N-representability conditions along a potential curve: starting from the out-of-plane π electrons of the molecule NC=C=C=[SiH2]

We compare three geometries.
A. The molecule C₃H₅NSi (SMILES NC=C=C=[SiH2], with its heavy atoms numbered from the left). Bond lengths in Å: C2–C3 1.32; C4–Si 1.75.
B. The molecule C₃H₅NSi, with its C3–C4 bond stretched from 1.26 to 1.45 Å. Bond lengths in Å: C2–C3 1.32; C4–Si 1.74.
C. The molecule C₃H₅NSi, with its C3–C4 bond stretched from 1.26 to 2.00 Å. Bond lengths in Å: C2–C3 1.32; C4–Si 1.74.

We keep 4 electrons in 4 atom-centred combinations of RHF/6-31G orbitals, and freeze the other 40. They are 1 = p(C2), 2 = p(C3), 3 = p(C4), 4 = p(Si).

H = Σ h_pq E_pq + ½ Σ (pq|rs)(E_pq E_rs − δ_qr E_ps), where E_pq = a_p†a_q + b_p†b_q, and a and b annihilate up and down electrons. Our bounds are for this finite model, defined by these rounded integrals, with h_pq = h_qp, (pq|rs) = (qp|rs) = (rs|pq) and all others zero. All energies are in millihartree. H leaves out the nuclear repulsion and the frozen electrons' energy, which change with the geometry, so only the gaps can be compared between geometries. Each integral is given at A/B/C.
h11 = −977/−975/−964, h22 = −1194/−1172/−1134, h33 = −1145/−1112/−1005, h44 = −801/−788/−745, h12 = −167/−165/−165, h13 = 22/17/9, h14 = 7/5/2, h23 = −162/−113/−41, h24 = 15/11/4, h34 = −92/−92/−92
(11|11) = 612/616/620, (11|22) = 337/334/331, (11|33) = 192/181/154, (11|44) = 120/114/101, (22|22) = 635/619/606, (22|33) = 343/312/245, (22|44) = 164/155/134, (33|33) = 634/621/607, (33|44) = 255/254/251, (44|44) = 365/369/374
(12|12) = 6/6/5, (23|23) = 5/4/1, (34|34) = 4/4/4
(11|12) = −8/−8/−8, (11|13) = 5/4/1, (11|14) = 5/3/2, (11|23) = −6/−6/−4, (11|24) = −3/−2/−1, (11|34) = −1/0/0, (22|12) = −5/−5/−3, (22|13) = 1/0/0, (22|14) = −1/0/0, (22|23) = −8/−8/−7, (22|24) = 5/4/1, (22|34) = −5/−3/−1, (33|12) = −5/−4/−2, (33|13) = 7/5/3, (33|14) = −2/−2/−1, (33|23) = −8/−8/−5, (33|24) = 3/3/1, (33|34) = −11/−11/−11, (44|12) = −1/0/0, (44|13) = 1/1/1, (44|14) = −1/−1/0, (44|23) = −3/−3/−2, (44|24) = 3/3/1, (44|34) = −2/−2/−3
(12|13) = −1/−1/0, (12|14) = −1/−1/0, (13|23) = −1/0/0, (13|34) = −1/0/0

We want one set of conditions that bounds the energy E of the lowest singlet well at all three geometries. Which are needed where? The variational 2-RDM (two-electron reduced density matrix) lower bound, or bootstrap, is a semidefinite program. Its unknowns are the one- and two-body moments (expectation values), and it minimizes ⟨H⟩ under conditions that the true state meets. The moments that it finds, the minimizer, need not be those of any state. They can be taken real, and averaged over spin rotations. We start with the sum rules ⟨N⟩ = 4, ⟨E_pq N⟩ = 4⟨E_pq⟩ and ⟨S²⟩ = 0, and with ⟨O†O⟩ ≥ 0 for every O that removes two electrons (the P condition), adds two (Q) or moves one (G). At each step we try further conditions, going on to larger ones, up to a limit, if none gains much. We shortlist them by their results, and from that list keep the cheapest that lowers the largest gap at least half as much as the best.

For orbital 1, say, α1 = a1†a1, β1 = b1†b1, α1′ = 1 − α1, n1 = E11, q1 = n1 − 1, S1 is its spin, and s1 projects on single occupation. Numbers are computed in floating point unless they are called proved. Proved bounds are rounded outwards. Unproved energies and gains can be off by 1 in their last digit, as we round them so that they add up. Working uses the printed numbers, an expectation value given without working uses the unrounded moments, and a 0 may be a small number rounded.

The upper bounds come from trial states. Their main configurations are given as the number of electrons in each orbital, with their weights rounded down.
At A, the lowest singlet eigenvector is at −3149.268, with 1111 43.8%, 0211 10.2%, 2011 7.5%, 1120 6.8%, 1102 6.5%, 1021 4.8%.
At B, the lowest singlet eigenvector is at −3085.945, with 1111 46.7%, 0211 11.9%, 2011 8.8%, 1120 8.0%, 1102 7.1%, 0202 2.7%.
At C, the lowest singlet eigenvector is at −2977.213, with 1111 50.6%, 0211 13.9%, 2011 9.5%, 1102 8.2%, 1120 8.2%, 0202 2.6%.

Step 1. P, Q and G leave gaps of 2.187, 2.058 and 0.447.

We look at A. We show a few of the moments, rounded, in units of 10⁻⁴. We mostly pick ones that differ a lot from the trial state's, or that a test below depends on.
moment | meaning | trial state | minimizer
s2 | p(C3) singly occupied | 6255 | 6368
s3 | p(C4) singly occupied | 6676 | 6763
s4 | p(Si) singly occupied | 7432 | 7467
S1·S2 | spin correlation of p(C2) and p(C3) | −3806 | −3882
E21² | a pair from p(C2) to p(C3) | 2400 | 2333
E32² | a pair from p(C3) to p(C4) | 1102 | 1035
E32E43 | electrons from p(C3) to p(C4) and from p(C4) to p(Si) | 3719 | 3829
Against the trial state, the minimizer changes the terms of H that move no electrons by −3.79. Among the others, it saves most on moving a pair from p(C2) to p(C3) (−0.04), then a pair from p(C3) to p(C4) (−0.03), then a pair from p(C4) to p(Si) (−0.02).

To find the numbered tests, we scan thousands of simple inequalities at the minimizer, and pick a few that it breaks, favouring short ones with a large estimated gain.

Erdahl's T1 condition is ⟨O†O + OO†⟩ ≥ 0 for any sum O of products of three annihilators. The three-body terms cancel.
(1) This tests the amplitude for moving an electron from p(C3) to p(Si) with the T1 operators u = a3a4b4, v = a1a4b4 and w = a2b3a4, writing (u,v) for ⟨u†v + vu†⟩.
(u,u) = ⟨α3α4β4 + α3′α4′β4′⟩ = ⟨1 − α3 − α4 − β4 + α3α4 + α3β4 + α4β4⟩ = 269
(v,v) = ⟨α1α4β4 + α1′α4′β4′⟩ = ⟨1 − α1 − α4 − β4 + α1α4 + α1β4 + α4β4⟩ = 980
(w,w) = ⟨α2β3α4 + α2′β3′α4′⟩ = ⟨1 − α2 − β3 − α4 + α2β3 + α2α4 + β3α4⟩ = 3880
(u,v) = ⟨−a3†a1 + a3†a1α4 + a3†a1β4⟩ = 484
(u,w) = ⟨−a3†b4†b3a2⟩ = −989
(v,w) = ⟨−a1†b4†b3a2⟩ = −1495
For O = 12u − 3v + 2w, (O,O) = 144(269) + 9(980) + 4(3880) − 72(484) + 48(−989) − 12(−1495) = −1304, which is impossible. The trial state gives 814.

We look at B.
moment | meaning | trial state | minimizer
q2q4 | excess electrons in p(C3) times excess electrons in p(Si) | 59 | 126
S2·S3 | spin correlation of p(C3) and p(C4) | −901 | −949
E32 | an electron from p(C3) to p(C4) | 3449 | 3481
E42q3 | an electron from p(C3) to p(Si), times excess electrons in p(C4) | −1190 | −1127
E32E43 | electrons from p(C3) to p(C4) and from p(C4) to p(Si) | 2887 | 3091
Against the trial state, the minimizer changes the terms of H that move no electrons by −2.80. Among the others, it saves most on moving an electron from p(C3) to p(C4) (−0.86).

(2) This tests the amplitude for moving an electron from p(C3) to p(Si) with the T1 operators u = a3a4b4, v = a1a4b4 and w = a2b3a4.
(u,u) = ⟨α3α4β4 + α3′α4′β4′⟩ = ⟨1 − α3 − α4 − β4 + α3α4 + α3β4 + α4β4⟩ = 163
(v,v) = ⟨α1α4β4 + α1′α4′β4′⟩ = ⟨1 − α1 − α4 − β4 + α1α4 + α1β4 + α4β4⟩ = 1064
(w,w) = ⟨α2β3α4 + α2′β3′α4′⟩ = ⟨1 − α2 − β3 − α4 + α2β3 + α2α4 + β3α4⟩ = 3914
(u,v) = ⟨−a3†a1 + a3†a1α4 + a3†a1β4⟩ = 394
(u,w) = ⟨−a3†b4†b3a2⟩ = −825
(v,w) = ⟨−a1†b4†b3a2⟩ = −1731
For O = 7u − v + w, (O,O) = 49(163) + 1064 + 3914 − 14(394) + 14(−825) − 2(−1731) = −639, which is impossible. The trial state gives 110. Mixing in 639/749 ≈ 85% of the trial state would repair it, so alone it can close at most that much of the gap.

We look at C.
moment | meaning | trial state | minimizer
S1·S3 | spin correlation of p(C2) and p(C4) | 100 | 279
S2·S3 | spin correlation of p(C3) and p(C4) | −145 | −344
S2·S4 | spin correlation of p(C3) and p(Si) | 99 | 278
E32 | an electron from p(C3) to p(C4) | 1235 | 1323
E31E42 | electrons from p(C2) to p(C4) and from p(C3) to p(Si) | 72 | 407
Against the trial state, the minimizer changes the terms of H that move no electrons by −0.49. Among the others, it saves most on moving an electron from p(C3) to p(C4) (−0.96).

(3) This tests the amplitude for moving an electron from p(C3) to p(Si) with the T1 operators u = b2a3a4, v = a1a2b2 and w = a3a4b4.
(u,u) = ⟨β2α3α4 + β2′α3′α4′⟩ = ⟨1 − β2 − α3 − α4 + β2α3 + β2α4 + α3α4⟩ = 44
(v,v) = ⟨α1α2β2 + α1′α2′β2′⟩ = ⟨1 − α1 − α2 − β2 + α1α2 + α1β2 + α2β2⟩ = 49
(w,w) = ⟨α3α4β4 + α3′α4′β4′⟩ = ⟨1 − α3 − α4 − β4 + α3α4 + α3β4 + α4β4⟩ = 31
(u,v) = ⟨a3†a4†a2a1⟩ = 40
(u,w) = ⟨−b4†b2 + b4†b2α3 + b4†b2α4⟩ = 41
(v,w) = 0
For O = 3u − 2v − 2w, (O,O) = 9(44) + 4(49) + 4(31) − 12(40) − 12(41) + 8(0) = −256, which is impossible. The trial state gives 110. So alone it can close at most 256/366 ≈ 70% of the gap.

Braces limit O to some orbitals. Three sets in braces give the orbitals for each of O's three factors. Doublet or quartet limits O to that spin.
A condition's cost is its number of Lagrange multipliers: one for an equation or inequality, and r(r + 1)/2 for each spin block with r rows, which makes 424 for P, Q and G. Its gain is the rise in the bound when we add it and solve again.
To search for good orbitals for a type of condition, we estimate the gains of many choices at one geometry, solve with up to three of the most promising, and list the best at that geometry. Other candidates may just take the orbitals of a numbered test. In all we solve with 17 conditions, and list 10.
condition | cost | gain at A | gain at B | gain at C | largest gap
(2) alone | 1 | 0.000 | 0.324 | 0.000 | 2.187
(3) alone | 1 | 0.000 | 0.002 | 0.110 | 2.187
T1 on {1,2} | 3 | 0.000 | 0.000 | 0.000 | 2.187
(3) with any coefficients | 6 | 0.000 | 0.013 | 0.111 | 2.187
doublet T1 on {1}{2,4}{2,4} | 10 | 0.359 | 0.465 | 0.080 | 1.828
T1 on {1}{2,4}{2,4} | 11 | 0.359 | 0.465 | 0.080 | 1.828
(1) for every choice of orbitals | 24 | 0.317 | 0.000 | 0.000 | 2.058
T1 on {4}{1,3}{2,4} | 24 | 0.958 | 0.886 | 0.153 | 1.229
(2) for every choice of orbitals | 24 | 0.000 | 0.520 | 0.000 | 2.187
T1 on {1,2,4} | 37 | 0.370 | 0.569 | 0.158 | 1.817
We keep T1 on {4}{1,3}{2,4}, and the gaps become 1.229, 1.172 and 0.294.

Step 2. The largest gap is at A.
moment | meaning | trial state | minimizer
q3 | excess electrons in p(C4) | 42 | 70
s1 | p(C2) singly occupied | 6950 | 6972
q2q4 | excess electrons in p(C3) times excess electrons in p(Si) | 18 | 79
E31 | an electron from p(C2) to p(C4) | −55 | −73
E21E32 | electrons from p(C2) to p(C3) and from p(C3) to p(C4) | 3681 | 3802

(4) This tests the amplitude for moving an electron from p(C2) to p(C4) with the T1 operators u = a1b1a2, v = a1b1a4 and w = a1b2a3.
(u,u) = ⟨α1β1α2 + α1′β1′α2′⟩ = ⟨1 − α1 − β1 − α2 + α1β1 + α1α2 + β1α2⟩ = 289
(v,v) = ⟨α1β1α4 + α1′β1′α4′⟩ = ⟨1 − α1 − β1 − α4 + α1β1 + α1α4 + β1α4⟩ = 1216
(w,w) = ⟨α1β2α3 + α1′β2′α3′⟩ = ⟨1 − α1 − β2 − α3 + α1β2 + α1α3 + β2α3⟩ = 3630
(u,v) = ⟨−a4†a2 + a4†a2α1 + a4†a2β1⟩ = 536
(u,w) = ⟨a3†b2†b1a2⟩ = 979
(v,w) = ⟨a4†b1†b2a3⟩ = 1487
For O = 18u − 4v − 3w, (O,O) = 324(289) + 16(1216) + 9(3630) − 144(536) − 108(979) + 24(1487) = −1466, which is impossible. The trial state gives 1222.

T2 is like T1, but for products of a creator followed by two annihilators.
We solve with 11 conditions, and list 5.
condition | cost | gain at A | gain at B | gain at C | largest gap
quartet T2 on {1,2} | 3 | 0.000 | 0.000 | 0.000 | 1.229
T1 on {1}{1,3}{2,4} | 24 | 0.292 | 0.290 | 0.076 | 0.937
(4) for every choice of orbitals | 24 | 0.079 | 0.000 | 0.000 | 1.172
doublet T1 on {1,3,4} | 36 | 0.111 | 0.165 | 0.069 | 1.118
T1 on {1,3,4} | 37 | 0.111 | 0.165 | 0.069 | 1.118
We keep T1 on {1}{1,3}{2,4}, and the gaps become 0.937, 0.882 and 0.218.

Step 3. The largest gap is at A.
moment | meaning | trial state | minimizer
s2 | p(C3) singly occupied | 6255 | 6308
q1q3 | excess electrons in p(C2) times excess electrons in p(C4) | −13 | 29
q1q4 | excess electrons in p(C2) times excess electrons in p(Si) | −547 | −602
q2q4 | excess electrons in p(C3) times excess electrons in p(Si) | 18 | 69
E42 | an electron from p(C3) to p(Si) | −207 | −257

(5) This tests the amplitude for moving a pair from p(C4) to p(Si) with the T1 operators u = a1a3b3, v = a1a4b4 and w = a2b2a3.
(u,u) = ⟨α1α3β3 + α1′α3′β3′⟩ = ⟨1 − α1 − α3 − β3 + α1α3 + α1β3 + α3β3⟩ = 1665
(v,v) = ⟨α1α4β4 + α1′α4′β4′⟩ = ⟨1 − α1 − α4 − β4 + α1α4 + α1β4 + α4β4⟩ = 987
(w,w) = ⟨α2β2α3 + α2′β2′α3′⟩ = ⟨1 − α2 − β2 − α3 + α2β2 + α2α3 + β2α3⟩ = 1203
(u,v) = ⟨a4†b4†b3a3⟩ = 983
(u,w) = ⟨−a1†b3†b2a2⟩ = −918
(v,w) = 0
For O = 4u − 4v + 3w, (O,O) = 16(1665) + 16(987) + 9(1203) − 32(983) + 24(−918) − 24(0) = −229, which is impossible. The trial state gives 88. So alone it can close at most 229/317 ≈ 72% of the gap.

We can ask that a few orbitals have a positive reduced density matrix, with only the electron numbers and spins that the other orbitals can complete. Its higher moments are new unknowns, shared with any other condition on those orbitals.
We solve with 18 conditions, and list 9.
condition | cost | gain at A | gain at B | gain at C | largest gap
(5) alone | 1 | 0.034 | 0.000 | 0.000 | 0.903
density matrix of {1,2} | 15 | 0.000 | 0.000 | 0.000 | 0.937
(5) for every choice of orbitals | 24 | 0.034 | 0.000 | 0.000 | 0.903
T1 on {1,2,4} | 37 | 0.079 | 0.100 | 0.025 | 0.858
T2 on {1,2} | 39 | 0.000 | 0.000 | 0.000 | 0.937
T1 on {3,4}{3,4}{1,2,4} | 58 | 0.090 | 0.011 | 0.062 | 0.871
quartet T2 on {2,3}†{1,3,4}{2,3,4} | 78 | 0.579 | 0.628 | 0.111 | 0.358
density matrix of {1,2,3} | 78 | 0.741 | 0.671 | 0.138 | 0.211
all of T1 | 220 | 0.866 | 0.839 | 0.203 | 0.071
We keep the density matrix of {1,2,3}, and the gaps become 0.196, 0.211 and 0.080.

T2′ extends T2 by letting each of its two squares add its own single annihilators, on any of the same orbitals, to O.
The non-parallelity error, the largest gap less the smallest, has gone from 1.740 to 0.131. For comparison, P, Q and G would leave 0.071, 0.043 and 0.015 with all of T1 at a cost of 220, or 0.000, 0.000 and 0.000 with all of T2′ at a cost of 2928.

For the conditions that we kept, the Lagrange multipliers write H as a constant plus terms with nonnegative expectation values (a sum-of-squares certificate, too long to print). Rounding them and the trial states, checking in exact arithmetic and rounding the result outwards proves −3149.464 ≤ E(A) ≤ −3149.268, −3086.157 ≤ E(B) ≤ −3085.945 and −2977.293 ≤ E(C) ≤ −2977.212.
Evaluating the certificate in the trial state shows where the remaining gap at B is, rounded so as to add up: 0.015 in P, 0.018 in Q, 0.106 in G, 0.041 in T1 on {4}{1,3}{2,4}, 0.018 in T1 on {1}{1,3}{2,4} and 0.013 in the density matrix of {1,2,3}.